Five particles with a power-law potential in two dimensions: the lowest level of each permutation symmetry

Five particles of equal mass move in the two-dimensional continuum at zero total momentum, with H = Σpᵢ²/2m + Σv(rᵢⱼ) over 10 pairs and v(r) = r⁴. Units are ħ = m = 1. Functions of their positions are sorted by Young diagrams, from the symmetric [5] to the antisymmetric [1,1,1,1,1]. Bound the bottom E of the spectrum for each diagram. Which orderings follow?

Bounds and ranges are rounded outwards (lower ends down, upper ends up). Gaps come from the printed numbers.

Pairs. At zero total momentum H is the sum over pairs of ap² + v with a = 2/5 (Hall–Post), so an even pair is above that operator's lowest even level, and an odd pair above its lowest odd one. These are at least 1.272 and 2.928. On average, even pairs outnumber odd ones by the diagram's content, Σ(column − row).
Stars. H is also half the sum, over each choice of a central particle, of the others moving independently around it in ap² + v with a = 1/4 (Lévy-Leblond). They must fill its levels as if each column of the diagram were one kind of fermion. Let Fₙ be the sum of the lowest n states; labels such as 1p count the levels within a partial wave. A column of length n then contributes [(5 − n)Fₙ + nFₙ₋₁]/2. The lowest states are at or above 0.930 (1s), 2.140 (1p ×2) and 3.543 (1d ×2).
diagram | content | even, odd pairs | pairs: E ≥
[5] | 10 | 10, 0 | 12.72
[4,1] | 5 | 7.5, 2.5 | 16.86
[3,2] | 2 | 6, 4 | 19.34
[3,1,1] | 0 | 5, 5 | 21.00
[2,2,1] | −2 | 4, 6 | 22.65
[2,1,1,1] | −5 | 2.5, 7.5 | 25.14
[1,1,1,1,1] | −10 | 0, 10 | 29.28
Stars beat pairs for none of these; for [1,1,1,1,1] they give 2.5 F₄ ≥ 21.88.

Upper bounds come from one determinant for each column, a product that has exactly that symmetry because the columns fill nested sets of oscillator orbitals, the lowest being exp(−r²/2s), filled in the order x, y, xx, xy, …. With Q quanta, their internal kinetic energy is (Q + 4)/2s, and their potential energy is a sum of Talmi integrals Iₖ, the means of v in the densities r²ᵏ exp(−r²/2s). As v is convex in r², any tangent α + λr² lies below it, and that solvable problem bounds E from the same side (envelope theory). The gap to the best lower bound is relative to the trial state's kinetic energy.
diagram | Q | ⟨V⟩ | s | E ≤ | envelope: E ≥ | gap
[5] | 0 | 10I₀ | 0.232 | 12.93 | 10.25 | 2.4%
[4,1] | 1 | (15/2)I₀ + (5/2)I₁ | 0.218 | 17.18 | 13.81 | 2.8%
[3,2] | 2 | (23/4)I₀ + (7/2)I₁ + (3/4)I₂ | 0.208 | 21.61 | 17.61 | 16%
[3,1,1] | 2 | 5I₀ + 5I₁ | 0.211 | 21.35 | 17.61 | 2.5%
[2,2,1] | 3 | (7/2)I₀ + (11/2)I₁ + I₂ | 0.203 | 25.82 | 21.63 | 18%
[2,1,1,1] | 4 | (19/8)I₀ + (15/2)I₁ − (17/8)I₂ + (9/4)I₃ | 0.193 | 31.05 | 25.85 | 25%
[1,1,1,1,1] | 6 | (79/8)I₁ − (19/4)I₂ + (39/8)I₃ | 0.184 | 40.69 | 34.81 | 22%

What follows. The bounds order 20 of the 21 pairs of diagrams, through chains of these steps: [5] is below [4,1]; [4,1] is below [3,2] and [3,1,1]; [3,2] and [3,1,1] are below [2,2,1]; [2,2,1] is below [2,1,1,1]; [2,1,1,1] is below [1,1,1,1,1]. The step from [5] to [4,1] costs between 3.93 and 4.46.